The anatomy of a DQG certificate for bromoketene (BrCHCO) with C1–O at 1.4 Å, (12e, 11o)

The model geometry is planar Cs, with these bond lengths in Å: C1–O 1.16; C1–C2 1.32; C2–Br 1.88; C2–H 1.08. Angles: O–C1–C2 180°, Br–C2–C1 120°, H–C2–C1 122°. From there C1–O is set to 1.4 Å, the pieces moving rigidly. H is the Coulomb Hamiltonian of 12 electrons in the 11 natural orbitals of a ¹A′ CASSCF/def2-SVP solution, with 22 inner orbitals (17 a′, 5 a″) kept full. This finite model is defined by its integrals in double precision, and its lower bounds say nothing about the continuum.

Orbitals (Cs labels; main atomic weights):
1 (a′): σ(C2–H); H 1s 40%, C2 2p 39%
2 (a″): π(C1–O); O 2p 70%, C1 2p 27%
3 (a′): σ(C2–Br); Br 4p 52%, C2 2p 34%
4 (a′): σ(C1–O); O 2p 61%, C1 2p 23%
5 (a″): mixed π; C2 2p 56%, C1 2p 23%
6 (a′): in-plane π(C1–O); O 2p 70%, C1 2p 28%
7 (a′): in-plane π*(C1–O); C1 2p 62%, O 2p 29%
8 (a″): π*(C1–O, C1–C2); C1 2p 49%, C2 2p 37%
9 (a′): σ*(C1–O); O 2p 33%, C1 2s 30%, C1 2p 22%
10 (a′): σ*(C2–Br); Br 4p 39%, C2 2p 29%
11 (a′): σ*(C2–H); H 1s 52%, C2 2p 32%

The determinant Φ with occupations |22222200000⟩ lies at −2723.0118 hartree. E is H's lowest singlet eigenvalue, in millihartree (mEh) from there, and −E will be called the correlation energy. Which spin and symmetry blocks of the D, Q and G conditions carry the lower bound, and which squares hold its slack?

Energy bounds are rounded outwards (lower ones down, upper ones up). The gaps and percentages that follow come from the printed numbers, except the channels' shares in Φ and Ψ, which are rounded to add up to 100%.

⟨H⟩ is linear in the one- and two-electron density matrices (the moments), so its minimum under conditions that every state obeys is a lower bound, here certified in interval arithmetic. The minimizing moments are called the optimum. With annihilators a, occupations n = a†a and their total N, ⟨B†B⟩ ≥ 0 for any linear combination B of monomials aa (D), a†a† (Q) or a†a (G). The moments are spin-invariant, and obey the sum rules ⟨X(N − 12)⟩ = ⟨XS_z⟩ = 0 for X = 1 or a†a. So the 12 electrons form 21 singlet and 45 triplet pairs, and the 10 holes 15 and 30. The singlet operators are P(p,q) = (a_p↑a_q↓ + a_q↑a_p↓)/√2, P(p,p) = a_p↑a_p↓ and C(p,q) = (a†_p↑a_q↑ + a†_p↓a_q↓)/√2, and the triplets are represented by R(p,q) = a_p↑a_q↑ and M(p,q) = a†_p↑a_q↓. Each condition thus splits into a singlet and a triplet channel, which are matrices with a row for each operator.

Full CI (30,744 ¹A′ functions) gives a state Ψ with the leading weights |22222200000⟩ 0.871, |22222020000⟩ 0.026, |22220202000⟩ 0.019, |22212110100⟩ 0.015, |21222111000⟩ 0.010, |22022200020⟩ 0.0090 and occupations 1.980, 1.972, 1.968, 1.955, 1.946, 1.905, 0.097, 0.081, 0.046, 0.031, 0.018. Ψ proves E ≤ −199.8 and is numerically exact, so a lower bound's gap to that is its own slack. DQG gives E ≥ −228.4 in 3.6 s, a gap of 28.6 mEh, or 14% of the correlation energy.

The multipliers found write H − L = Σ w B†B, with L the bound and w ≥ 0 in mEh, up to the sum rules and the spin average. So in Φ the squares add up to −L = 228.4 mEh. These are the largest, with the leading terms of each normalized B (all such details are uncertified).
block | terms of B that annihilate Φ | its other terms | w | ⟨B†B⟩ in Φ | product
G singlet A′ | 0.34 C(11,11) + 0.32 C(4,9) − 0.29 C(5,8) + … | 0.32 C(1,1) − 0.26 C(4,4) + 0.24 C(3,3) − 0.21 C(6,6) − 0.20 C(2,2) + … | 2161 | 0.032 | 69.2
G singlet A′ | 0.64 C(4,9) − 0.33 C(6,7) + 0.32 C(2,8) + … | −0.16 C(7,6) − 0.16 C(1,1) + 0.13 C(4,4) + 0.12 C(8,2) + 0.12 C(9,4) + … | 1093 | 0.062 | 67.8
G singlet A′ | 0.81 C(1,11) − 0.26 C(1,10) − 0.22 C(3,10) + … | −0.23 C(1,1) + 0.09 C(11,1) + 0.07 C(4,4) − 0.07 C(10,3) + 0.06 C(5,5) + … | 925 | 0.017 | 15.7
G triplet A′ | 0.84 M(1,11) − 0.29 M(3,10) − 0.26 M(1,10) + … | −0.09 M(11,1) + 0.07 M(8,5) + 0.05 M(10,3) + 0.03 M(10,1) − 0.03 M(7,6) + … | 470 | 0.018 | 8.46
That is 71% of the sum.

In Ψ they add up to the gap, and the bound would be exact if every B annihilated Ψ. These are the largest there.
block | terms of B that annihilate Φ | its other terms | w | ⟨B†B⟩ in Ψ | product
G singlet A′ | 0.34 C(11,11) + 0.32 C(4,9) − 0.29 C(5,8) + … | 0.32 C(1,1) − 0.26 C(4,4) + 0.24 C(3,3) − 0.21 C(6,6) − 0.20 C(2,2) + … | 2161 | 0.0015 | 3.24
G singlet A′ | 0.64 C(4,9) − 0.33 C(6,7) + 0.32 C(2,8) + … | −0.16 C(7,6) − 0.16 C(1,1) + 0.13 C(4,4) + 0.12 C(8,2) + 0.12 C(9,4) + … | 1093 | 0.0021 | 2.30
G singlet A′ | 0.75 C(5,8) − 0.26 C(9,9) − 0.18 C(3,11) + … | −0.29 C(4,4) + 0.16 C(3,3) + 0.11 C(8,5) + 0.06 C(7,3) + 0.05 C(1,1) + … | 178 | 0.0057 | 1.01
G singlet A″ | 0.52 C(4,8) + 0.50 C(2,9) + 0.37 C(1,8) + … | 0.03 C(8,1) + 0.03 C(8,4) + 0.03 C(8,3) + 0.02 C(9,2) + 0.02 C(10,5) + … | 271 | 0.0036 | 0.976
That is 26% of the sum.

Each channel's share of those two sums, over all its squares before rounding, and the bound without it:
channel | rows | in Φ | in Ψ | E ≥ without it | factor on the gap
D singlet | 66 | 5% | 4% | −234.2 | ×1.20
D triplet | 55 | < 1% | 1% | −228.7 | ×1.01
Q singlet | 66 | 9% | 9% | −240.2 | ×1.41
Q triplet | 55 | < 1% | 9% | −235.1 | ×1.23
G singlet | 121 | 75% | 61% | −3072 | ×100
G triplet | 121 | 11% | 16% | −247.0 | ×1.65

Without the G singlet, the optimum violates G, for example on orbitals 2 [π(C1–O)], 5 [mixed π] and 8 [π*(C1–O, C1–C2)]. Take B₁ = a†₂↑a₈↑ and B₂ = a†₂↑a₅↑.
rounded mean of | Ψ | optimum
B₁†B₁ = (1−n₂↑)n₈↑ = n₈↑ − n₂↑n₈↑ | 0.012 | 0.154
B₂†B₂ = (1−n₂↑)n₅↑ = n₅↑ − n₂↑n₅↑ | 0.014 | 0.027
B₁†B₂ = (1 − n₂↑)a†₈↑a₅↑ | 0.000 | 0.199
In the last column the cross term's size exceeds the Cauchy–Schwarz limit √(0.154×0.027) = 0.064. For B = B₁ − B₂, ⟨B†B⟩ = 0.154 + 0.027 − 2×0.199 = −0.217, against 0.026 in Ψ.

Without the G triplet, the optimum violates G, for example on orbitals 4 [σ(C1–O)] and 9 [σ*(C1–O)]. Take B₁ = a†₄↑a₄↓ and B₂ = a†₉↑a₉↓.
rounded mean of | Ψ | optimum
B₁†B₁ = (1−n₄↑)n₄↓ = n₄↓ − n₄↑n₄↓ | 0.013 | 0.005
B₂†B₂ = (1−n₉↑)n₉↓ = n₉↓ − n₉↑n₉↓ | 0.013 | 0.001
B₁†B₂ = a†₄↓a₄↑a†₉↑a₉↓ = a†₄↓a†₉↑a₉↓a₄↑ | −0.010 | −0.013
In the last column the cross term's size exceeds the Cauchy–Schwarz limit √(0.005×0.001) = 0.002. For B = B₁ + B₂, ⟨B†B⟩ = 0.005 + 0.001 − 2×0.013 = −0.020, against 0.006 in Ψ.

Without the Q singlet, the optimum violates Q, for example on orbitals 6 [in-plane π(C1–O)] and 7 [in-plane π*(C1–O)]. Take B₁ = a†₇↑a†₇↓ and B₂ = a†₆↑a†₆↓.
rounded mean of | Ψ | optimum
B₁†B₁ = (1−n₇↑)(1−n₇↓) = 1 − n₇↑ − n₇↓ + n₇↑n₇↓ | 0.934 | 0.914
B₂†B₂ = (1−n₆↑)(1−n₆↓) = 1 − n₆↑ − n₆↓ + n₆↑n₆↓ | 0.031 | 0.022
B₁†B₂ = a₇↓a₇↑a†₆↑a†₆↓ = a†₆↑a†₆↓a₇↓a₇↑ | −0.164 | −0.188
In the last column the cross term's size exceeds the Cauchy–Schwarz limit √(0.914×0.022) = 0.142. For B = B₁ + 4B₂, ⟨B†B⟩ = 0.914 + 16×0.022 − 8×0.188 = −0.238, against 0.118 in Ψ.

Without the Q triplet, the optimum violates Q, for example on orbitals 2 [π(C1–O)], 5 [mixed π] and 6 [in-plane π(C1–O)]. Take B₁ = a†₅↑a†₆↑ and B₂ = a†₂↑a†₆↑.
rounded mean of | Ψ | optimum
B₁†B₁ = (1−n₅↑)(1−n₆↑) = 1 − n₅↑ − n₆↑ + n₅↑n₆↑ | 0.002 | 0.011
B₂†B₂ = (1−n₂↑)(1−n₆↑) = 1 − n₂↑ − n₆↑ + n₂↑n₆↑ | 0.003 | 0.000
B₁†B₂ = −(1 − n₆↑)a†₂↑a₅↑ | −0.001 | 0.008
In the last column B₂ has a mean square of about zero, which by Cauchy–Schwarz leaves no room for such a cross term. For B = B₁ − 2B₂, ⟨B†B⟩ = 0.011 + 4×0.000 − 4×0.008 = −0.021, against 0.018 in Ψ.

Without the D singlet, the optimum violates D, for example on orbitals 6 [in-plane π(C1–O)], 7 [in-plane π*(C1–O)] and 9 [σ*(C1–O)]. Take B₁ = a₆↓a₆↑, B₂ = a₇↓a₇↑ and B₃ = a₉↓a₉↑.
rounded mean of | Ψ | optimum
B₁†B₁ = n₆↑n₆↓ | 0.937 | 0.935
B₂†B₂ = n₇↑n₇↓ | 0.032 | 0.038
B₃†B₃ = n₉↑n₉↓ | 0.010 | 0.016
B₁†B₂ = a†₆↑a†₆↓a₇↓a₇↑ | −0.164 | −0.185
B₁†B₃ = a†₆↑a†₆↓a₉↓a₉↑ | −0.022 | −0.058
B₂†B₃ = a†₇↑a†₇↓a₉↓a₉↑ | 0.006 | −0.008
For B = B₁ + 4B₂ + 3B₃, the last column gives ⟨B†B⟩ = 0.935 + 16×0.038 + 9×0.016 − 8×0.185 − 6×0.058 − 24×0.008 = −0.333, against 0.239 in Ψ.

Dropping a single symmetry block of G gives these lower bounds, and factors on the gap.
symmetry | rows | singlet | triplet
A′ | 73 | −3071 (×100) | −246.4 (×1.63)
A″ | 48 | −236.5 (×1.28) | −228.5 (×1.00)